Ground-state bootstrap of two coupled Kerr oscillators with three-photon driving

Bosonic modes a and b have, with no cut-off on the number of quanta,
  H = a†²a² + a†a − 0.25(a†³ + a³) + 2b†²b² − b†b + 0.5(a†b† + ab).
Bound its lowest eigenvalue E₀ on both sides.

Bounds, including derived ones, are rounded outwards (lower ones down, upper ones up). Widths and growth factors come from the printed numbers.

H conserves a†a − b†b modulo 3. Means are taken in a ground state, averaged over all phase rotations that fix H and complex conjugation, so they are real. The equations of motion are
  [a, H] = 2a†a² − 0.75a†² + a + 0.5b†
  [b, H] = 4b†b² + 0.5a† − b
Stationarity, ⟨[O, H]⟩ = 0, gives
  O = ab: 2⟨a†a²b⟩ + 4⟨b†ab²⟩ − 0.75⟨b†a²⟩ + 0.5⟨a†a⟩ + 0.5⟨b†b⟩ + 0.5 = 0
  O = a³: 6⟨a†a⁴⟩ − 2.25⟨a†²a²⟩ + 9⟨a³⟩ + 1.5⟨b†a²⟩ − 4.5⟨a†a⟩ − 1.5 = 0
No operator lowers the ground energy, so ⟨O†[H, O]⟩ ≥ 0:
  O = a: −2⟨a†²a²⟩ + 0.75⟨a³⟩ − ⟨a†a⟩ − 0.5⟨ab⟩ ≥ 0
  O = a†: 2⟨a†²a²⟩ − 0.75⟨a³⟩ + 5⟨a†a⟩ + 0.5⟨ab⟩ + 1 ≥ 0
  O = b: −4⟨b†²b²⟩ − 0.5⟨ab⟩ + ⟨b†b⟩ ≥ 0
  O = b†: 4⟨b†²b²⟩ + 0.5⟨ab⟩ + 7⟨b†b⟩ − 1 ≥ 0
  O = a†a: 2.25⟨a³⟩ − 0.5⟨ab⟩ ≥ 0
  O = a†b: 2⟨a†²b†a²b⟩ − 4⟨a†b†²ab²⟩ − 0.75⟨b†a³b⟩ − 0.5⟨a†a²b⟩ + 6⟨a†b†ab⟩ + 0.5⟨b†ab²⟩ − 4⟨b†²b²⟩ − ⟨ab⟩ + 2⟨b†b⟩ ≥ 0

For a short certificate, H equals −1.25 + Σ v†Gv, where the positive pivots of G's Gaussian elimination show that it is a sum of squares:
  v = (ab, b†b, a†a, 1), G = [0.63, −0.3, 0, 0.5; −0.3, 0.86, −0.3545, −0.9695; 0, −0.3545, 0.19, 0.365; 0.5, −0.9695, 0.365, 1.17], pivots ≈ 0.63, 0.72, 0.015, 0.026
    v†Gv = 0.19a†²a² − 0.079a†b†ab − 0.3(a†b†²b + b†ab²) + 0.86b†²b² + 0.92a†a + 0.5(a†b† + ab) − 1.079b†b + 1.17
  v = (a², a†), G = [0.81, −0.25; −0.25, 0.08], pivots ≈ 0.81, 0.0028
    v†Gv = 0.81a†²a² − 0.25(a†³ + a³) + 0.08a†a + 0.08
  v = (b², a†b), G = [1.14, 0.3; 0.3, 0.079], pivots ≈ 1.1, 5.3×10⁻⁵
    v†Gv = 0.079a†b†ab + 0.3(a†b†²b + b†ab²) + 1.14b†²b² + 0.079b†b
So E₀ ≥ −1.25.

By themselves, squares O†O with O above degree 2 add nothing, since their leading terms can't cancel. They count in the rows that impose both ⟨O†O⟩ ≥ 0 and ⟨O†[H, O]⟩ ≥ 0. The table has the least and greatest ⟨H⟩ that the constraints allow, for all O up to a degree, from exactly checked semidefinite duals. The width between them is relative to 0.971, the best upper bound's gain over the best coherent state, whose energy is about −0.200.

constraints | free moments | lower | upper | width | seconds
squares only | 13 | −1.1752 | none | — | 0.02
both, degree 2 | 21 | −1.1752 | −0.299 | 0.90 | 0.06
both, degree 3 | 52 | −1.17133 | −1.142 | 0.030 | 0.2
both, degree 4 | 93 | −1.171024286 | −1.171024186 | 1.0×10⁻⁷ | 2

A trial state with 30 oscillator states a mode gives E₀ ≤ −1.171024279. With constraints left out at degree 3, each bound's distance from the opposite end of the best interval, [−1.171024286, −1.171024279], grows by the factor in brackets:

restriction | lower | upper
O above degree 2 only annihilates | −1.1747 (×12) | −0.556 (×21)
O above degree 2 has at most one creation operator | −1.1721 (×3.5) | −1.063 (×3.7)
no O above degree 2 mixes modes | −1.1733 (×7.4) | −0.702 (×16)
⟨O†[H, O]⟩ ≥ 0 only to degree 2, stationarity kept | −1.17143 (×1.3) | −1.126 (×1.6)
⟨O†O⟩ only to degree 2 | −1.1752 (×14) | −0.790 (×13)

With ⟨H⟩ at most the trial state's energy, the constraints bound other means, beside uncertified values.

mean of | certified at degree 3 | an optimum with squares only
a†a | [0.04795, 0.04888] | 0.053
b†b | [1.0309, 1.0320] | 1.03
a†²a² | [0.03534, 0.03617] | 0.040
a†b† + ab | [−0.5136, −0.5110] | −0.53
a†b†ab | [0.0806, 0.0822] | 0.093

The best coherent state, rounded to a = 0.3 and b = −0.6, gives E₀ ≤ −0.196. On the Fock states |0, 1⟩, |1, 2⟩, |2, 3⟩, |3, 1⟩, |4, 2⟩,
  H = [−1, 0.5√2, 0, −0.25√6, 0; 0.5√2, 3, 0.5√6, 0, −0.5√6; 0, 0.5√6, 13, 0, 0; −0.25√6, 0, 0, 8, √2; 0, −0.5√6, 0, √2, 18],
and the vector (1, −0.18, 0.02, 0.07, −0.02) gives E₀ ≤ −1.1685. The ratio ⟨a†²a²⟩/⟨a†a⟩² is in [14.79, 15.74], so the quanta are bunched. The covariance of a†a and b†b is positive, in [0.0301, 0.0328].